Weighted clusters for the SU(4) Heisenberg model on a partly triangle-decorated deltoidal trihexagonal lattice, J = (1, 1, 1, 1)

SU(4) spins, each with four colours, sit on the infinite deltoidal trihexagonal lattice with an extra site joined to both ends of each bond of one kind. Its 2D cell has twelve sites (A1 to A3, B, C1, C2, D1 to D6), and B(−1,1) is B shifted by (−1,1) cells. Each cell's 24 bonds form four symmetry classes:
class 1, J₁ = 1: A1–B, A1–B(−1,1), A2–B, A2–B(0,1), A3–B, A3–B(−1,0) (original bonds, making a connected net)
class 2, J₂ = 1: A1–C1, A1–C2, A2–C1(1,0), A2–C2, A3–C1, A3–C2(0,−1) (original bonds, making a connected net)
class 3, J₃ = 1: A1–D4, A1–D6, A2–D3, A2–D5(1,0), A3–D1, A3–D2 (making three-site paths)
class 4, J₄ = 1: C1–D2, C1–D5, C1–D6, C2–D1(0,1), C2–D3, C2–D4 (making three-arm stars)
H = Σ J Pᵢⱼ counts each bond once. Pᵢⱼ swaps two sites' colours. Bound the ground-state energy per site, e.

Bounds are rounded outwards (lower ones down, upper ones up), and a tiny safety margin can shift even round values. Gaps and percentages come from the printed numbers.

Let p₁, p₂, p₃, p₄ be the means of ⟨P⟩ over each class. Then e = 0.5 p₁ + 0.5 p₂ + 0.5 p₃ + 0.5 p₄. The contents of Young diagrams with at most four rows show 2p₁ + 2p₃ ≥ −3 on a four-arm star (A1, B, D4, D6, B(−1,1)) and 3p₂ + 3p₄ ≥ −3 on a six-arm star (C1, A1, A3, D2, D5, D6, A2(−1,0)). Multiplying by 0.25 and 1/6 and summing gives e ≥ −1.2500.

Any state bounds e from above. These repeat a unit along the given cell vectors, perhaps with commuting or disjoint gates on top, so that interval arithmetic can evaluate them on the infinite lattice.
optimized unit | repeated by | e ≤
twelve unentangled spins | (1,0) (0,1) | 10⁻⁶
three 8-site clusters | (1,0) (1,−2) | −0.7234
three 8-site clusters joined by six 2-site gates | (1,0) (1,−2) | −0.7689

For Anderson's cluster bound, spread one cell's total couplings, 6 for p₁, 6 for p₂, 6 for p₃ and 6 for p₄, over the matching terms in a cluster, to make an operator W. Averaged over its symmetry copies, ⟨W⟩ = 12e in the ground state, so e ≥ λ/12 for its lowest eigenvalue λ. The weights can be tuned, and other terms added with weights that cancel over equivalent places, since neither changes that average. These are four of 20 clusters tried with tuned weights, each the best trade-off of bound and simplicity in its size range, except II, picked as a weaker contrast:
I, A1 with its six neighbours: A1, C1, C2, D4, D6, B, B(−1,1)
II, a class-3 bond with three of its five neighbours and two further sites: A1, D4, C2, B, B(−1,1), A3(1,0), A2(−1,1)
III, C1 with its six neighbours and two further sites: C1, A1, D6, A3, A2(−1,0), D2, D5, B, B(−1,1)
IV, C1 with its six neighbours and three further sites: C1, A1, A3, A2(−1,0), D2, D5, D6, B, B(−1,0), B(−1,1)

The table has certified lower bounds on e, with the number of free weights in brackets. The gap is from a row's best bound to the best trial state's energy, relative to 1.2689, that state's depth below the infinite-temperature energy 0.5.
cluster | sites | bonds by class | equal weights | tuned weights | added pair terms | added three-site terms | gap | seconds
I | 7 | 2+2+2+2 | −1.2501 | none free | none free | none free | 38% | <0.1
II | 7 | 4+1+1+1 | −1.8103 | −1.7501 (1) | none free | none free | 77% | 0.3
III | 9 | 4+3+3+3 | −1.2497 | −1.2240 (4) | −1.2113 (9) | not run | 35% | 0.9
IV | 10 | 6+3+3+3 | −1.1850 | none free | none free | not run | 33% | 0.9

Number the sites of IV from 1 to 10. Equal weights put 1 for p₁ on 2–8, 2–10, 3–8, 3–9, 4–9, 4–10; 2 for p₂ on 1–2, 1–3, 1–4; 2 for p₃ on 2–7, 3–5, 4–6; 2 for p₄ on 1–5, 1–6, 1–7. For the Young diagrams [3,3,2,2], [3,3,3,1], [4,2,2,2], [4,3,2,1], [5,2,2,1], W's lowest levels are −14.2195, −14.0849, −13.6174, −13.2785, −12.2685, and no other sector goes below the least of them. Interval Cholesky factorization proves W ≥ −14.2195, so e ≥ −1.1850.

So −1.1850 ≤ e ≤ −0.7689, which is 0.7689 to 1.1850 below the unentangled state's 0.
uncertified mean | optimum of cluster IV | best trial state | difference × coefficient in e
p₁ | −0.4523 | −0.0817 | 0.1853
p₂ | −0.3829 | −0.1653 | 0.1088
p₃ | −0.9416 | −0.7746 | 0.0835
p₄ | −0.5932 | −0.5163 | 0.0385
The last column adds up to 0.4161, which is cluster IV's gap.

Reusing cluster I, without added terms, at other values of J₂ gives these bounds, beside its uncertified means:
J₂ | e ≥ | p₁ | p₂ | p₃ | p₄
0.25 | −1.1401 | −0.84 | −0.15 | −0.44 | −0.96
0.5 | −1.1660 | −0.79 | −0.26 | −0.43 | −0.99
0.75 | −1.2036 | −0.74 | −0.34 | −0.42 | −1.00
1.25 | −1.3368 | −0.14 | −0.72 | −0.64 | −1.00
1.5 | −1.4295 | −0.12 | −0.76 | −0.61 | −0.98
2 | −1.6294 | −0.09 | −0.83 | −0.57 | −0.94
Used as a trial state at another J₂, the original ground state has energy e + (0.5 p₂)(J₂ − 1), which can't be below that row's bound. Since e ≤ −0.7689, J₂ = 0.25 gives p₂ ≤ (−1.1401 + 0.7689)/(−0.375) ≤ 0.990.